The quantum defect of the 1s np series around a charge 4 with an inner particle of mass 2 and charge −3

In atomic units and in the continuum, with a fixed centre, H = p₁²/4 + p₂²/2 − 12/r₁ − 4/r₂ + 3/r₁₂. Write its levels with L = 1 and odd parity as −144 + εₙ, for n = 2, 3, …, and bound εₙ.

Final and intermediate bounds are rounded outwards (lower ones down, upper ones up), with their coefficients rounded in the safe direction. Gaps come from the printed bounds.

1. Projection. Let P put particle 1 in e^(−24r), at −144. States orthogonal to P lie above −36 − 8 = −44 even without repulsion. As ⟨r₁²⟩ = 1/192 ≤ 0.0722², Pr₁₂P ≤ √(r² + 0.0722²)P, with r = r₂. By Cauchy–Schwarz 1/r₁₂ ≥ P(Pr₁₂P)⁻¹P, so the εₙ lie above the p levels of V = −4/r + 3/√(r² + 0.0722²).

2. Tangents. With y = r/0.0722, the repulsion is 0.2166f(y)/r², where f = y²/√(1 + y²). Its slope y(y² + 2)/(1 + y²)^(3/2) rises until y = √2 and then stays above 1, so f lies above its tangents of slope at most 1, whose coefficients are rounded down here. Each gives a Coulomb potential with a 1/r² term, which is solved by lowering ℓ and n by some δ. The rows include the best of six tangents tried.
At y = 8/15, the line 0.836y − 0.196 gives V ≥ −1.492/r − 0.0425/r², δ = 1.5 − √(1.5² − 0.085) ≤ 0.0287 and ε₂ ≥ −1.492²/(2·1.9713²) ≥ −0.28642.
At y = 3/4, the line 0.984y − 0.288 gives V ≥ −1.048/r − 0.0624/r², δ = 1.5 − √(1.5² − 0.1248) ≤ 0.0422 and ε₂ ≥ −1.048²/(2·1.9578²) ≥ −0.14328.
At y² = (√5 − 1)/2, the line y − 0.301 gives V ≥ −1/r − 0.0652/r², δ = 1.5 − √(1.5² − 0.1304) ≤ 0.0442 and ε₂ ≥ −1²/(2·1.9558²) ≥ −0.13072.

3. Trial states. The cloud of e^(−24r) has the potential 1/r − (24 + 1/r)e^(−48r) < 1/r. So outer orbitals of charge 1 give εₙ ≤ −1/(2n²), by min–max. In particular ε₂ ≤ −1/8 = −0.125.

Result: −0.13072 ≤ ε₂ ≤ −0.125. Relative to the fully screened binding energy, 1/8, the gaps are 129% (slope 0.836), 14.6% (slope 0.984) and 4.6% (slope 1). Higher up, with the best of these lines each time:
−0.0573 ≤ −1²/(2·2.9558²) ≤ ε₃ ≤ −1/18 ≤ −0.0555
−0.03196 ≤ −1²/(2·3.9558²) ≤ ε₄ ≤ −1/32 = −0.03125
−0.01410 ≤ −1²/(2·5.9558²) ≤ ε₆ ≤ −1/72 ≤ −0.01388
−0.0012556 ≤ −1²/(2·19.9558²) ≤ ε₂₀ ≤ −1/800 = −0.00125
Every member's quantum defect lies between 0 and 0.0442.

Second case. With a fixed centre, H = p₁²/4 + p₂²/2 − 18/r₁ − 6/r₂ + 3/r₁₂. Write its levels with L = 1 and odd parity as −324 + εₙ, for n = 2, 3, …, and bound εₙ.

1. Projection. Let P put particle 1 in e^(−36r), at −324. States orthogonal to P lie above −81 − 18 = −99 even without repulsion. As ⟨r₁²⟩ = 1/432 ≤ 0.0482², Pr₁₂P ≤ √(r² + 0.0482²)P, with r = r₂. By Cauchy–Schwarz 1/r₁₂ ≥ P(Pr₁₂P)⁻¹P, so the εₙ lie above the p levels of V = −6/r + 3/√(r² + 0.0482²).

2. Tangents. With y = r/0.0482, the repulsion is 0.1446f(y)/r², where f = y²/√(1 + y²).
At y = 8/15, the line 0.836y − 0.196 gives V ≥ −3.492/r − 0.0284/r², δ = 1.5 − √(1.5² − 0.0568) ≤ 0.0191 and ε₂ ≥ −3.492²/(2·1.9809²) ≥ −1.5538.
At y = 3/4, the line 0.984y − 0.288 gives V ≥ −3.048/r − 0.0417/r², δ = 1.5 − √(1.5² − 0.0834) ≤ 0.0281 and ε₂ ≥ −3.048²/(2·1.9719²) ≥ −1.1947.
At y² = (√5 − 1)/2, the line y − 0.301 gives V ≥ −3/r − 0.0436/r², δ = 1.5 − √(1.5² − 0.0872) ≤ 0.0294 and ε₂ ≥ −3²/(2·1.9706²) ≥ −1.1589.

3. Trial states. The cloud of e^(−36r) has the potential 1/r − (36 + 1/r)e^(−72r) < 1/r. So outer orbitals of charge 3 give εₙ ≤ −9/(2n²), by min–max. In particular ε₂ ≤ −9/8 = −1.125.

Result: −1.1589 ≤ ε₂ ≤ −1.125. Relative to the fully screened binding energy, 9/8, the gaps are 38.1% (slope 0.836), 6.2% (slope 0.984) and 3.0% (slope 1). Higher up, with the best of these lines each time:
−0.5100 ≤ −3²/(2·2.9706²) ≤ ε₃ ≤ −1/2 = −0.5
−0.2855 ≤ −3²/(2·3.9706²) ≤ ε₄ ≤ −9/32 ≤ −0.2812
−0.1263 ≤ −3²/(2·5.9706²) ≤ ε₆ ≤ −1/8 = −0.125
−0.011284 ≤ −3²/(2·19.9706²) ≤ ε₂₀ ≤ −9/800 = −0.01125
Every member's quantum defect lies between 0 and 0.0294.

Third case. With a fixed centre, H = p₁²/4 + p₂²/2 − 24/r₁ − 8/r₂ + 3/r₁₂. Write its levels with L = 1 and odd parity as −576 + εₙ, for n = 2, 3, …, and bound εₙ.

1. Projection. Let P put particle 1 in e^(−48r), at −576. States orthogonal to P lie above −144 − 32 = −176 even without repulsion. As ⟨r₁²⟩ = 1/768 ≤ 0.0361², Pr₁₂P ≤ √(r² + 0.0361²)P, with r = r₂. By Cauchy–Schwarz 1/r₁₂ ≥ P(Pr₁₂P)⁻¹P, so the εₙ lie above the p levels of V = −8/r + 3/√(r² + 0.0361²).

2. Tangents. With y = r/0.0361, the repulsion is 0.1083f(y)/r², where f = y²/√(1 + y²).
At y = 8/15, the line 0.836y − 0.196 gives V ≥ −5.492/r − 0.0213/r², δ = 1.5 − √(1.5² − 0.0426) ≤ 0.0143 and ε₂ ≥ −5.492²/(2·1.9857²) ≥ −3.8248.
At y = 3/4, the line 0.984y − 0.288 gives V ≥ −5.048/r − 0.0312/r², δ = 1.5 − √(1.5² − 0.0624) ≤ 0.0210 and ε₂ ≥ −5.048²/(2·1.979²) ≥ −3.2533.
At y² = (√5 − 1)/2, the line y − 0.301 gives V ≥ −5/r − 0.0326/r², δ = 1.5 − √(1.5² − 0.0652) ≤ 0.0219 and ε₂ ≥ −5²/(2·1.9781²) ≥ −3.1946.

3. Trial states. The cloud of e^(−48r) has the potential 1/r − (48 + 1/r)e^(−96r) < 1/r. So outer orbitals of charge 5 give εₙ ≤ −25/(2n²), by min–max. In particular ε₂ ≤ −25/8 = −3.125.

Result: −3.1946 ≤ ε₂ ≤ −3.125. Relative to the fully screened binding energy, 25/8, the gaps are 22.4% (slope 0.836), 4.1% (slope 0.984) and 2.2% (slope 1). Higher up, with the best of these lines each time:
−1.410 ≤ −5²/(2·2.9781²) ≤ ε₃ ≤ −25/18 ≤ −1.388
−0.7899 ≤ −5²/(2·3.9781²) ≤ ε₄ ≤ −25/32 ≤ −0.7812
−0.3498 ≤ −5²/(2·5.9781²) ≤ ε₆ ≤ −25/72 ≤ −0.3472
−0.031319 ≤ −5²/(2·19.9781²) ≤ ε₂₀ ≤ −1/32 = −0.03125
Every member's quantum defect lies between 0 and 0.0219.

Fourth case. With a fixed centre, H = p₁²/4 + p₂²/2 − 36/r₁ − 12/r₂ + 3/r₁₂. Write its levels with L = 1 and odd parity as −1296 + εₙ, for n = 2, 3, …, and bound εₙ.

1. Projection. Let P put particle 1 in e^(−72r), at −1296. States orthogonal to P lie above −324 − 72 = −396 even without repulsion. As ⟨r₁²⟩ = 1/1728 ≤ 0.0241², Pr₁₂P ≤ √(r² + 0.0241²)P, with r = r₂. By Cauchy–Schwarz 1/r₁₂ ≥ P(Pr₁₂P)⁻¹P, so the εₙ lie above the p levels of V = −12/r + 3/√(r² + 0.0241²).

2. Tangents. With y = r/0.0241, the repulsion is 0.0723f(y)/r², where f = y²/√(1 + y²).
At y = 8/15, the line 0.836y − 0.196 gives V ≥ −9.492/r − 0.0142/r², δ = 1.5 − √(1.5² − 0.0284) ≤ 0.00950 and ε₂ ≥ −9.492²/(2·1.9905²) ≥ −11.371.
At y = 3/4, the line 0.984y − 0.288 gives V ≥ −9.048/r − 0.0209/r², δ = 1.5 − √(1.5² − 0.0418) ≤ 0.0140 and ε₂ ≥ −9.048²/(2·1.986²) ≥ −10.379.
At y² = (√5 − 1)/2, the line y − 0.301 gives V ≥ −9/r − 0.0218/r², δ = 1.5 − √(1.5² − 0.0436) ≤ 0.0147 and ε₂ ≥ −9²/(2·1.9853²) ≥ −10.276.

3. Trial states. The cloud of e^(−72r) has the potential 1/r − (72 + 1/r)e^(−144r) < 1/r. So outer orbitals of charge 9 give εₙ ≤ −81/(2n²), by min–max. In particular ε₂ ≤ −81/8 = −10.125.

Result: −10.276 ≤ ε₂ ≤ −10.125. Relative to the fully screened binding energy, 81/8, the gaps are 12.3% (slope 0.836), 2.5% (slope 0.984) and 1.5% (slope 1). Higher up, with the best of these lines each time:
−4.545 ≤ −9²/(2·2.9853²) ≤ ε₃ ≤ −9/2 = −4.5
−2.550 ≤ −9²/(2·3.9853²) ≤ ε₄ ≤ −81/32 ≤ −2.531
−1.1306 ≤ −9²/(2·5.9853²) ≤ ε₆ ≤ −9/8 = −1.125
−0.10140 ≤ −9²/(2·19.9853²) ≤ ε₂₀ ≤ −81/800 = −0.10125
Every member's quantum defect lies between 0 and 0.0147.